Weighted clusters for the spin-1/2 ring-exchange model on a modulated checkerboard lattice, J = (0.5, 1, 0.5, 0.4), K = 0.1

Spins 1/2 sit on an infinite checkerboard lattice with a periodic pattern of couplings. Its 2D cell has four sites (A1 to A4), and A3(1,0) is A3 shifted by (1,0) cells. Each cell's twelve bonds form four symmetry classes:
class 1, J₁ = 0.5: A1–A2, A1–A3(1,0), A2–A4(1,0), A3–A4 (making squares)
class 2, J₂ = 1: A1–A4, A2–A3(1,−1) (making dimers)
class 3, J₃ = 0.5: A1–A2(0,1), A1–A3, A2–A4, A3–A4(0,1) (making squares)
class 4, J₄ = 0.4: A1–A4(1,1), A2–A3 (making dimers)
H = Σ J Sᵢ·Sⱼ + K Σ R counts each bond once, with K = 0.1 and ħ = 1. Each cell has a term R on the ring A1–A2(0,1)–A4(0,1)–A3. It is the cyclic permutation of the four spins plus its inverse. Bound the ground-state energy per site, e.

Bounds are rounded outwards (lower ones down, upper ones up). Gaps and percentages come from the printed numbers.

Let c₁, c₂, c₃, c₄ be the means of ⟨S·S⟩ over each class and r that of ⟨R⟩ over the rings. Then e = 0.5 c₁ + 0.5 c₂ + 0.5 c₃ + 0.2 c₄ + 0.025 r. One bond has S·S = −3/4, 1/4 at total spin 0, 1, with levels −0.375, 0.125 in classes 1 and 3; −0.75, 0.25 in class 2; −0.3, 0.1 in class 4. R lies between −2 and 2. Term by term, e ≥ −2 × 0.375 − (1/2) × 0.75 − (1/2) × 0.3 − (1/4) × 0.2 = −1.3250.

Any state bounds e from above. These repeat a unit along the given cell vectors, perhaps with commuting or disjoint gates on top, so that interval arithmetic can evaluate them on the infinite lattice.
optimized unit | repeated by | e ≤
four unentangled spins | (1,0) (0,1) | −0.1875 + 10⁻⁶
one 16-site cluster | (2,0) (1,−2) | −0.3724
one 16-site cluster joined by four 4-site gates | (2,0) (1,−2) | −0.3738

For Anderson's cluster bound, spread one cell's total couplings, 2 for c₁, 2 for c₂, 2 for c₃, 0.8 for c₄ and 0.1 for r, over the matching terms in a cluster, to make an operator W. Averaged over its symmetry copies, ⟨W⟩ = 4e in the ground state, so e ≥ λ/4 for its lowest eigenvalue λ. The weights can be tuned, and other terms added with weights that cancel over equivalent places, since neither changes that average. These are four of 34 clusters tried with tuned weights, each the best trade-off of bound and simplicity in its size range, except III, picked as a weaker contrast:
I, A1 with its six neighbours and one further site: A1, A2, A3, A4, A2(0,1), A3(1,0), A4(1,1), A4(0,1)
II, A1 with its six neighbours and three further sites: A1, A2, A3, A4, A2(0,1), A3(1,0), A4(1,1), A4(0,1), A1(−1,0), A2(−1,1)
III, a tetrahedron with six of its twelve neighbours: A1, A2, A3, A4, A1(−1,0), A4(1,0), A1(0,−1), A4(0,1), A2(0,1), A3(0,−1)
IV, a class-3 square with its eight neighbours: A1, A3, A4(0,1), A2(0,1), A2, A1(−1,0), A3(0,1), A4(1,1), A4, A1(0,1), A3(1,0), A2(−1,1)

The table has certified lower bounds on e, with the number of free weights in brackets. The gap is from a row's best bound to the best trial state's energy, relative to 0.3801, that state's depth below the infinite-temperature energy 0.00625.
cluster | sites | bonds by class | equal weights | tuned weights | added pair terms | added four-site terms | gap | seconds
I | 8 | 4+2+6+2 | −0.5140 | −0.4103 (10) | −0.4099 (15) | −0.4057 (58) | 8.4% | 0.3
II | 10 | 6+3+7+3 | −0.4471 | −0.4051 (15) | −0.4046 (29) | not run | 8.1% | 0.6
III | 10 | 4+1+8+3 | −0.6849 | −0.5227 (5) | −0.5223 (8) | −0.5221 (21) | 39% | 0.5
IV | 12 | 8+4+8+4 | −0.4123 | −0.4023 (2) | none free | none free | 7.5% | 0.4
On IV, tuned weights close 26% of the gap from −0.4123, added pair terms none and added four-site terms none. The 8 sites of I beat the 10 of III by 0.1164.

Number the sites of IV from 1 to 12. Each row's terms share its weight evenly.
for | terms | equal weight | mean in a ground state of that W | tuned weight
c₁ | 1–5, 2–6, 3–7, 4–8 | 1 | 0.167 | 0.88
c₁ | 1–11, 2–9, 3–12, 4–10 | 1 | 0.057 | 1.12
c₂ | 1–9, 2–12, 3–10, 4–11 | 2 | −0.585 | 2
c₃ | 1–2, 1–4, 2–3, 3–4 | 1 | −0.119 | 1.39
c₃ | 5–9, 6–12, 7–10, 8–11 | 1 | −0.312 | 0.61
c₄ | 1–8, 2–5, 3–6, 4–7 | 0.8 | −0.261 | 0.8
r | 1–4–3–2 | 0.1 | −0.618 | 0.1
Equal weights let c₃ be −0.312 on 5–9 but −0.119 on the equivalent 1–2. Tuning gives these two terms the weights 0.15 and 0.35, and both means become −0.095 in a mixture of the tuned W's lowest states. For total Sᶻ = 0, 1, 2, 3, 4, W's lowest levels are −1.6090, −1.6090, −1.6019, −1.2983, −0.6947, and no other sector goes below the least of them. With these rounded weights, interval Cholesky factorization proves W ≥ −1.6091, so e ≥ −0.4023.

So −0.4023 ≤ e ≤ −0.3738, which is 0.1863 to 0.2148 below the unentangled state's −0.1875. Diagonalizing 20 sites with periods (2,−1) (1,2) gives an uncertified −0.3866.
uncertified mean | optimum of cluster IV | best trial state | difference × coefficient in e
c₁ | 0.0383 | 0.0213 | −0.0085
c₂ | −0.6348 | −0.7358 | −0.0505
c₃ | −0.0951 | −0.0247 | 0.0352
c₄ | −0.2168 | −0.0347 | 0.0364
r | −0.5238 | 0.1089 | 0.0158
The last column adds up to 0.0284, which differs from cluster IV's gap of 0.0285 owing to rounding.

Retuning cluster IV, without added terms, at other values of K gives these bounds, beside some of its uncertified means:
K | e ≥ | r
−0.5 | −0.5556 | 1.73
−0.3 | −0.4732 | 1.53
−0.1 | −0.4111 | 0.86
0.3 | −0.4509 | −1.34
0.5 | −0.5284 | −1.71
0.9 | −0.7116 | −1.90
Used as a trial state at another K, the original ground state has energy e + (0.25 r)(K − 0.1), which can't be below that row's bound. Since e ≤ −0.3738, K = 0.3 gives r ≥ (−0.4509 + 0.3738)/0.05 ≥ −1.542 and K = −0.1 gives r ≤ (−0.4111 + 0.3738)/(−0.05) ≤ 0.746.